Choosing operators to bound an observable: 5 electrons in 4 orbitals of the radical [CH]=NSF with its C–N bond stretched to 1.65 Å

The radical CHFNS (SMILES [CH]=NSF), with its C–N bond stretched from 1.20 to 1.65 Å. Bond lengths in Å: C–H 1.06. We keep 5 electrons in 4 localized ROHF/cc-pVDZ orbitals of the doublet, and freeze the other 34. Filled in the mean field: 1 = σ(C–H), 2 = π(C–N). Half filled: 3 = sp(C). Empty: 4 = σ*(C–H).

Let a_p and b_p remove an up and a down electron from orbital p, and E_pq = a_p†a_q + b_p†b_q. Then H = Σ h_pq E_pq + ½ Σ (pq|rs) (E_pq E_rs − δ_qr E_ps) is defined by these rounded integrals, with h_pq = h_qp and (pq|rs) = (qp|rs) = (rs|pq). Any others are set to zero. That can drop small repulsion integrals, apart from their mean field, which we add to h. With that and the rounding, this H is only a model of the active space. Energies are in millihartree.
h11 = −2690, h22 = −1921, h33 = −2147, h44 = −1661, h13 = −24, h14 = −234, h34 = 35
(11|11) = 698, (11|22) = 362, (11|33) = 474, (11|44) = 635, (22|22) = 437, (22|33) = 389, (22|44) = 343, (33|33) = 597, (33|44) = 447, (44|44) = 643
(12|12) = 29, (13|13) = 56, (14|14) = 135, (23|23) = 20, (24|24) = 12, (34|34) = 39
(11|13) = −45, (11|14) = 40, (11|34) = 25, (22|13) = 12, (22|14) = 63, (22|34) = −28, (33|13) = 57, (33|14) = 79, (33|34) = −31, (44|13) = −51, (44|14) = −5, (44|34) = 28
(12|23) = 12, (12|24) = 15, (13|14) = 26, (13|34) = −4, (14|34) = −44, (23|24) = 3

E₀ is the lowest energy of this finite-basis H for 5 electrons with total spin 1/2. ⟨H⟩ is linear in the moments γ_pq = ⟨E_pq⟩ and Γ(pq|rs) = ⟨E_pq E_rs⟩ − δ_qr γ_ps, the spin-free one- and two-electron reduced density matrices (RDMs). As H is real, we can take the state to be real, with γ_pq = γ_qp and Γ(pq|rs) = Γ(rs|pq) = Γ(qp|sr). Minimizing ⟨H⟩ over all values of the moments that meet a chosen set of necessary conditions is a semidefinite program, and gives a lower bound (the variational 2-RDM method, or bootstrap).

Our operators are the excitations E_pq, the triplet excitations M_pq = √6 b_p†a_q, the singlet pairs S_pq = b_q a_p + b_p a_q, the triplet pairs T_pq = √6 a_q a_p, the hole pairs S† and T†, and c_p = √2 a_p and c†. The square roots only clear fractions. Averaging a state over all directions of its spin leaves γ and Γ unchanged, so we always do so, for trial states too. Then γ and Γ determine the averages of our operators' products. Normal ordering gives
⟨E_pq†E_rs⟩ = δ_pr γ_qs + Γ(qp|rs)
⟨M_pq†M_rs⟩ = 3δ_pr γ_qs − Γ(qp|rs) − 2Γ(qs|rp)
⟨S_pq†S_rs⟩ = Γ(pr|qs) + Γ(ps|qr)
⟨T_pq†T_rs⟩ = Γ(pr|qs) − Γ(ps|qr)
For holes, add 2δ_pq w_rs + 2δ_rs w_pq − δ_ps w_rq − δ_rq w_ps to each Γ(pq|rs), where w = δ − γ.

The N-representability conditions that we impose are:
- Sum rules, two for the number of electrons and one for the total spin: Σ γ_pp = 5, Σ_r Γ(pq|rr) = 4γ_pq and Σ Γ(pq|qp) = −4.
- Box bounds: 0 ≤ γ_pp ≤ 2, 0 ≤ Γ(pp|qq) ≤ 4, and any other γ is within ±1 and Γ within ±2.
- ⟨A†A⟩ ≥ 0 for each single operator A above.
- The square O†O has ⟨O†O⟩ ≥ 0 for every real combination O of the operators in a chosen basis, so that their moment matrix ⟨A†B⟩ is positive semidefinite. It has a block for each type of operator, and the constant 1 counts as type E. Complete blocks give the P (S, T), Q (S†, T†) and G (E, M) conditions.

This H is small enough to diagonalize, so we do that first. To make a trial state, we take the main kets of the exact lowest state, and optimize and round their amplitudes. This trial state, which we don't normalize, gives an upper bound. In its kets, pq creates the singlet pair a_p†b_q† + a_q†b_p†, pp creates a_p†b_p†, and a lone p creates a_p†.
ψ = 100|11 22 3⟩ − 7|22 44 3⟩ − 3|22 44 1⟩ + 2|22 33 4⟩
Its energy is U ≈ −7205.427, and its correlation energy, counted from its first ket, is 11.4. The orbitals hold 1.99, 2.00, 1.00 and 0.01 electrons. By the gap we mean U minus the lower bound, and by a gain or loss a rise or fall of the lower bound. We also solve with complete blocks beforehand, and use that bound and E₀ to judge our progress and decide when to stop.

We want to bound X = γ33 in the lowest state with this number and spin. It is the number of electrons in orbital 3, and is 0.9995 in ψ. That lowest state has ⟨H⟩ ≤ U, so we add that to the conditions, and find the least and the greatest X that they allow. We start from an empty basis, and add 20 operators by a greedy search for the energy's bound. That gives this basis:
Block M: all but M12, M21, M23, M24, M32, M42 and M44
Block S: all but S12, S23 and S24
Block S†: S11†, S13†, S22†, S33†

We first find the interval that complete blocks allow, so that we can stop if ours gets nearly as narrow. At each step we look for single operators or groups of up to three that would rule out the solution at either end, and shortlist them by cheap estimates that use ψ. We try each candidate by solving for both ends again, and keep the one that narrows the interval most per operator. Those that we show or work through are picked afterwards: the winner, the best for each end and for the energy, and a sample that favours the better ones. We give each with the lowest eigenvalue that its block would have at each end's solution, and with what it would gain for the energy's own lower bound. The ends are rounded outwards, and their rises and falls follow from the rounded ends. Choices are made before rounding, and ties or very near ties are broken arbitrarily. Gains, losses and computed bounds follow from the rounded gaps, so a very small gain or loss shows as zero. Moments, matrix entries, weights and other diagnostics are each rounded from unrounded values, so they can disagree in the last digits, or show as zero when small. Numbers are computed in floating point unless they are called proved. Proved bounds are also rounded outwards, and the proof rounds U up. By the minimizer we mean the optimal moments, taken near their analytic centre if they aren't unique.

Step 1. Now 0.959 ≤ X ≤ 1.127, and the gap is 14.74. We try 11 candidates, and show 5.
The solution with the greatest X has Γ(14|22) = 0.28 (0.00 in ψ; coefficient 126 in ⟨H⟩, counting every term with this moment) and Γ(11|22) = 3.70 (3.98 in ψ). For A = T12† and B = T24†,
⟨A†A⟩ = 6 − 3γ11 − 3γ22 + Γ(11|22) − Γ(12|21) = 0.02
⟨A†B⟩ = 3γ14 + Γ(12|24) − Γ(14|22) = −0.47, ⟨B†B⟩ = 6 − 3γ22 − 3γ44 + Γ(22|44) − Γ(24|42) = 0.34
So O = A + 0.7B has ⟨O†O⟩ = −0.47, against 0 in ψ.
add | eigenvalue at the least X | at the greatest | rise of the least X | fall of the greatest | gain for the energy
E11, E14, E33 | −0.30 | −0.21 | 0.021 | 0.064 | 9.78
M12, M24 | −0.49 | −0.20 | 0.010 | 0.013 | 1.97
M21, M24 | −0.53 | −0.30 | 0.022 | 0.054 | 10.20
S14† | −0.35 | −0.14 | 0.014 | 0.016 | 2.16
T12†, T24† | −0.53 | −0.32 | 0.022 | 0.061 | 10.23
We keep T12† and T24†.

Step 2. Now 0.9812 ≤ X ≤ 1.0655, and the gap is 4.51. We try 11 candidates, and show 8.
The solution with the greatest X has Γ(12|42) = −0.07 (0.00 in ψ; coefficient 30 in ⟨H⟩) and Γ(22|22) = 1.86 (2.00 in ψ). For A = S14† and B = S22†,
⟨A†A⟩ = 2 − γ11 − γ44 + Γ(11|44) + Γ(14|41) = 0
⟨A†B⟩ = 2Γ(12|42) = −0.15, ⟨B†B⟩ = 4 − 4γ22 + 2Γ(22|22) = 0.00
So O = A + B has ⟨O†O⟩ = −0.30, against less than 0.001 in ψ.
add | at the least | at the greatest | rise | fall | energy
E12, E24 | −0.13 | −0.057 | 0.0100 | 0.0218 | 1.62
E14, E22, E33 | 0.0047 | −0.018 | 0.0000 | 0.0066 | 0.00
E14, E34, E41 | 0.0047 | −0.0065 | 0.0000 | 0.0010 | 0.00
E21, E42 | −0.0094 | 0.048 | 0.0044 | 0.0000 | 0.02
M21, M42 | −0.028 | 0 | 0.0069 | 0.0000 | 0.00
M44 | −0.031 | −0.013 | 0.0044 | 0.0044 | 0.49
S14† | −0.27 | −0.15 | 0.0102 | 0.0286 | 2.09
S44† | −0.062 | −0.037 | 0.0088 | 0.0213 | 1.73
We keep S14†, which puts a singlet pair into σ(C–H) and σ*(C–H).

Step 3. Now 0.9914 ≤ X ≤ 1.0369, and the gap is 2.419. We try 12 candidates, and show 5.
The solution with the greatest X has Γ(22|22) = 1.92 (2.00 in ψ) and γ22 = 1.96 (2.00 in ψ). For A = E14, B = E11 and C = E22,
⟨A†A⟩ = γ44 + Γ(14|41) = 0.017
⟨A†B⟩ = γ14 + Γ(11|14) = −0.023, ⟨B†B⟩ = γ11 + Γ(11|11) = 3.958
⟨A†C⟩ = Γ(14|22) = 0.011, ⟨B†C⟩ = Γ(11|22) = 3.909, ⟨C†C⟩ = γ22 + Γ(22|22) = 3.881
So O = A + 0.8B − 0.8C has ⟨O†O⟩ = −0.024, against 0.025 in ψ.
add | at the least | at the greatest | rise | fall | energy
E11, E14, E22 | 0.013 | −0.011 | 0.0000 | 0.0027 | 0.000
M21, M23 | −0.015 | 0 | 0.0005 | 0.0000 | 0.213
M24, M42 | −0.022 | 0 | 0.0011 | 0.0000 | 0.000
M44 | −0.015 | −0.018 | 0.0006 | 0.0031 | 0.327
S44† | −0.040 | −0.023 | 0.0046 | 0.0112 | 0.848
We keep S44†, which puts a singlet pair into σ*(C–H).

Step 4. Now 0.9960 ≤ X ≤ 1.0257, and the gap is 1.571. We try 11 candidates, and show 6.
The solution with the greatest X has Γ(22|22) = 1.95 (2.00 in ψ) and Γ(23|24) = −0.09 (0.00 in ψ; coefficient 6 in ⟨H⟩). For A = S22† and B = S34†,
⟨A†A⟩ = 4 − 4γ22 + 2Γ(22|22) = 0.000
⟨A†B⟩ = 2Γ(23|24) = −0.18, ⟨B†B⟩ = 2 − γ33 − γ44 + Γ(33|44) + Γ(34|43) = 0.97
So O = A + 0.2B has ⟨O†O⟩ = −0.033, against 0.040 in ψ.
add | at the least | at the greatest | rise | fall | energy
E14, E34 | 0.0001 | −0.0048 | 0.0000 | 0.0005 | 0.000
M21, M23, M24 | −0.014 | −0.0081 | 0.0008 | 0.0006 | 0.277
M21, M24, M32 | −0.010 | −0.023 | 0.0002 | 0.0019 | 0.134
M23, M24, M32 | −0.015 | −0.0095 | 0.0008 | 0.0003 | 0.141
S34† | −0.030 | −0.039 | 0.0015 | 0.0096 | 0.758
T23† | −0.014 | −0.015 | 0.0009 | 0.0023 | 0.151
We keep S34†, which puts a singlet pair into sp(C) and σ*(C–H).

Step 5. Now 0.9975 ≤ X ≤ 1.0161, and the gap is 0.813. We try 9 candidates.
The solution with the greatest X has Γ(13|22) = −0.017 (0.004 in ψ; coefficient 24 in ⟨H⟩) and Γ(11|22) = 3.950 (3.977 in ψ). For A = S12† and B = S23†,
⟨A†A⟩ = 2 − γ11 − γ22 + Γ(11|22) + Γ(12|21) = 0.001
⟨A†B⟩ = −γ13 + Γ(12|23) + Γ(13|22) = −0.020, ⟨B†B⟩ = 2 − γ22 − γ33 + Γ(22|33) + Γ(23|32) = 0
So O = A + B has ⟨O†O⟩ = −0.039, against 0 in ψ.
add | at the least | at the greatest | rise | fall | energy
E21, E23 | −0.0019 | −0.0058 | 0.0001 | 0.0013 | 0.001
E21, E23, E24 | −0.0025 | −0.0091 | 0.0003 | 0.0030 | 0.052
E21, E24 | 0 | −0.0035 | 0.0000 | 0.0006 | 0.007
M21, M23 | −0.0065 | 0 | 0.0002 | 0.0000 | 0.136
M21, M23, M24 | −0.0076 | −0.0033 | 0.0004 | 0.0001 | 0.139
M23, M24 | −0.0039 | 0 | 0.0002 | 0.0000 | 0.007
M44 | −0.0049 | −0.0037 | 0.0002 | 0.0039 | 0.325
S12†, S23† | −0.0024 | −0.020 | 0.0002 | 0.0062 | 0.136
T23† | −0.0078 | −0.015 | 0.0006 | 0.0024 | 0.093
We keep M44, which flips the spin in σ*(C–H).

Step 6. Now 0.99774 ≤ X ≤ 1.01218, and the gap is 0.488. We try 9 candidates, and show 6.
The solution with the greatest X has γ13 = −0.009 (0.002 in ψ; coefficient −48 in ⟨H⟩) and γ33 = 1.012 (1.000 in ψ). For A = T23†, B = T12† and C = T24†,
⟨A†A⟩ = 6 − 3γ22 − 3γ33 + Γ(22|33) − Γ(23|32) = 0
⟨A†B⟩ = 3γ13 + Γ(12|23) − Γ(13|22) = −0.012, ⟨B†B⟩ = 6 − 3γ11 − 3γ22 + Γ(11|22) − Γ(12|21) = 0.018
⟨A†C⟩ = −3γ34 + Γ(22|34) − Γ(23|42) = −0.004, ⟨B†C⟩ = 3γ14 + Γ(12|24) − Γ(14|22) = −0.021, ⟨C†C⟩ = 6 − 3γ22 − 3γ44 + Γ(22|44) − Γ(24|42) = 0.024
So O = A + 0.8B + 0.6C has ⟨O†O⟩ = −0.024, against 0 in ψ.
add | at the least | at the greatest | rise | fall | energy
E21, E23, E24 | −0.0018 | −0.0091 | 0.00020 | 0.00451 | 0.092
E23, E24 | −0.0017 | 0.0032 | 0.00013 | 0.00000 | 0.015
M23, M24 | −0.0043 | 0 | 0.00025 | 0.00000 | 0.012
S12†, S23† | −0.00080 | −0.016 | 0.00003 | 0.00550 | 0.079
S12†, S23†, S24† | −0.0016 | −0.016 | 0.00016 | 0.00632 | 0.109
T23† | −0.0052 | −0.012 | 0.00050 | 0.00268 | 0.059
We keep T23†, which puts a triplet pair into π(C–N) and sp(C).

Step 7. Now 0.99824 ≤ X ≤ 1.00950, and the gap is 0.429. We try 14 candidates, and show 7.
The solution with the greatest X has Γ(13|22) = −0.021 (0.004 in ψ; coefficient 24 in ⟨H⟩) and Γ(11|22) = 3.961 (3.977 in ψ). For A = S12† and B = S23†,
⟨A†A⟩ = 2 − γ11 − γ22 + Γ(11|22) + Γ(12|21) = 0.001
⟨A†B⟩ = −γ13 + Γ(12|23) + Γ(13|22) = −0.011, ⟨B†B⟩ = 2 − γ22 − γ33 + Γ(22|33) + Γ(23|32) = 0
So O = A + B has ⟨O†O⟩ = −0.021, against 0 in ψ.
add | at the least | at the greatest | rise | fall | energy
E21, E23, E24 | −0.00062 | −0.0051 | 0.00008 | 0.00184 | 0.122
E23, E24 | −0.00062 | 0.0038 | 0.00006 | 0.00000 | 0.000
M23, M24 | −0.0019 | 0 | 0.00006 | 0.00000 | 0.000
S12†, S23† | −0.00023 | −0.011 | 0.00000 | 0.00359 | 0.124
T14, T34 | 0.0017 | −0.0019 | 0.00000 | 0.00048 | 0.024
T13†, T14† | −0.0015 | −0.0094 | 0.00029 | 0.00232 | 0.100
T14†, T34† | −0.00010 | 0 | 0.00002 | 0.00000 | 0.000
We keep S12† and S23†.

Step 8. Now 0.99824 ≤ X ≤ 1.00591, and the gap is 0.305. We try 8 candidates, and show 5.
The solution with the least X has Γ(22|34) = 0.012 (0.003 in ψ; coefficient −56 in ⟨H⟩). For A = M23 and B = M24,
⟨A†A⟩ = 3γ33 − 2Γ(22|33) − Γ(23|32) = 0.0008
⟨A†B⟩ = 3γ34 − 2Γ(22|34) − Γ(23|42) = −0.0028, ⟨B†B⟩ = 3γ44 − 2Γ(22|44) − Γ(24|42) = 0.0006
So O = A + B has ⟨O†O⟩ = −0.0042, against 0 in ψ.
add | at the least | at the greatest | rise | fall | energy
E21, E23, E24 | −0.00069 | −0.0025 | 0.00009 | 0.00057 | 0.046
E21, E24 | −0.000051 | −0.0015 | 0.00001 | 0.00035 | 0.022
M23, M24 | −0.0021 | 0 | 0.00009 | 0.00000 | 0.037
S24† | −0.0018 | −0.0053 | 0.00016 | 0.00107 | 0.073
T13†, T14† | −0.0016 | −0.0094 | 0.00032 | 0.00264 | 0.088
We keep T13† and T14†.

Step 9. Now 0.99856 ≤ X ≤ 1.00327, and the gap is 0.217. We try 9 candidates, and show 7.
The solution with the greatest X has Γ(11|34) = −0.004 (0.000 in ψ; coefficient 50 in ⟨H⟩) and γ44 = 0.0126 (0.0119 in ψ). For A = T14†, B = T13† and C = T34†,
⟨A†A⟩ = 6 − 3γ11 − 3γ44 + Γ(11|44) − Γ(14|41) = 0.00137
⟨A†B⟩ = −3γ34 + Γ(11|34) − Γ(13|41) = −0.00405, ⟨B†B⟩ = 6 − 3γ11 − 3γ33 + Γ(11|33) − Γ(13|31) = 0.0119
⟨A†C⟩ = −3γ13 + Γ(13|44) − Γ(14|43) = 0.038, ⟨B†C⟩ = 3γ14 + Γ(13|34) − Γ(14|33) = −0.008, ⟨C†C⟩ = 6 − 3γ33 − 3γ44 + Γ(33|44) − Γ(34|43) = 2.97
So O = A + 0.3B − 0.01C has ⟨O†O⟩ = −0.00040, against 0.00054 in ψ.
add | at the least | at the greatest | rise | fall | energy
E12, E21, E24 | −0.000058 | −0.0014 | 0.00000 | 0.00035 | 0.002
E21, E24, E42 | −0.000062 | −0.0013 | 0.00001 | 0.00033 | 0.007
E24, E42 | −0.000044 | 0.0018 | 0.00000 | 0.00000 | 0.004
M21, M23, M24 | −0.000066 | −0.000038 | 0.00000 | 0.00000 | 0.001
M23, M24, M42 | −0.00030 | 0 | 0.00001 | 0.00000 | 0.006
S24† | −0.00025 | −0.0021 | 0.00000 | 0.00040 | 0.009
T34† | −0.00017 | −0.00037 | 0.00003 | 0.00024 | 0.013
We keep S24†, which puts a singlet pair into π(C–N) and σ*(C–H).

Step 10. Now 0.99856 ≤ X ≤ 1.00287, and the gap is 0.208. We try 6 candidates, and show 4.
The solution with the least X has γ14 = −0.0019 (0.0000 in ψ; coefficient −468 in ⟨H⟩). For A = M21, B = M24 and C = M12,
⟨A†A⟩ = 3γ11 − 2Γ(11|22) − Γ(12|21) = 0.000262
⟨A†B⟩ = 3γ14 − Γ(12|24) − 2Γ(14|22) = −0.00007, ⟨B†B⟩ = 3γ44 − 2Γ(22|44) − Γ(24|42) = 0.0003
⟨A†C⟩ = −3Γ(12|12) = −0.00336, ⟨B†C⟩ = −3Γ(12|42) = 0.0001, ⟨C†C⟩ = 3γ22 − 2Γ(11|22) − Γ(12|21) = 0.0370
So O = A + 0.2B + 0.1C has ⟨O†O⟩ = −0.000052, against 0.00034 in ψ.
add | at the least | at the greatest | rise | fall | energy
E12, E21 | −0.000045 | 0.0008 | 0.00000 | 0.00000 | 0.001
E12, E21, E23 | −0.000053 | 0.0007 | 0.00001 | 0.00000 | 0.001
M12, M21, M24 | −0.000056 | 0 | 0.00001 | 0.00000 | 0.000
T34† | −0.00016 | −0.00047 | 0.00004 | 0.00029 | 0.008
We keep T34†, which puts a triplet pair into sp(C) and σ*(C–H).

Step 11. Now 0.99860 ≤ X ≤ 1.00258, and the gap is 0.200. We try 9 candidates, and show 8.
The solution with the greatest X has γ14 = −0.0029 (0.0000 in ψ; coefficient −468 in ⟨H⟩). For A = E21 and B = E24,
⟨A†A⟩ = γ11 + Γ(12|21) = 0.0009
⟨A†B⟩ = γ14 + Γ(12|24) = −0.0021, ⟨B†B⟩ = γ44 + Γ(24|42) = 0.0011
So O = A + B has ⟨O†O⟩ = −0.0022, against 0 in ψ.
add | at the least | at the greatest | rise | fall | energy
E12, E21 | −0.000043 | 0.0007 | 0.00000 | 0.00000 | 0.001
E12, E21, E23 | −0.000052 | 0.0006 | 0.00000 | 0.00000 | 0.002
E12, E21, E24 | −0.000049 | −0.0012 | 0.00000 | 0.00015 | 0.002
E21, E24 | 0 | −0.0011 | 0.00000 | 0.00013 | 0.000
E24, E42 | −0.000011 | 0.0009 | 0.00000 | 0.00000 | 0.000
M12, M21 | −0.000045 | 0 | 0.00000 | 0.00000 | 0.001
M12, M21, M23 | −0.000073 | 0 | 0.00000 | 0.00000 | 0.002
M12, M21, M24 | −0.000056 | 0 | 0.00000 | 0.00000 | 0.002
We keep E21 and E24.

We have added 15 operators. We stop here to keep the program small. A greedy search for the energy's bound, in which we allow larger groups, would have added M44, S12†, S14†, S23†, S24†, S34†, S44†, T12†, T13†, T14†, T23†, T24† and T34† instead. It takes one more step, which we undo because it gains less per operator than this search's threshold for a last step, about 0.67% of the gap. For X the threshold was 0.4% of the interval's width, so the comparison isn't on equal terms.
basis | least X | greatest X | energy's gap
chosen for X | 0.9986 | 1.0025 | 0.200
chosen for the energy | 0.9986 | 1.0026 | 0.200
complete | 0.9986 | 1.0015 | 0.187

For a proof, we bound H + fX from below with our basis, where 1/|f| is about the multiplier of the energy condition at each end. The certificates, rounded to rational numbers and verified in exact arithmetic, prove that in every state with this number and spin:
⟨H⟩ + 380X ≥ −6825.960, so ⟨H⟩ ≤ −7205.427 gives X ≥ 0.9985.
⟨H⟩ − 76X ≥ −7281.614, so ⟨H⟩ ≤ −7205.427 gives X ≤ 1.0025.
So we have proved 0.9985 ≤ X ≤ 1.0025 in the lowest state of this H with this number and spin. The exact state from our earlier diagonalization has X ≈ 0.9995.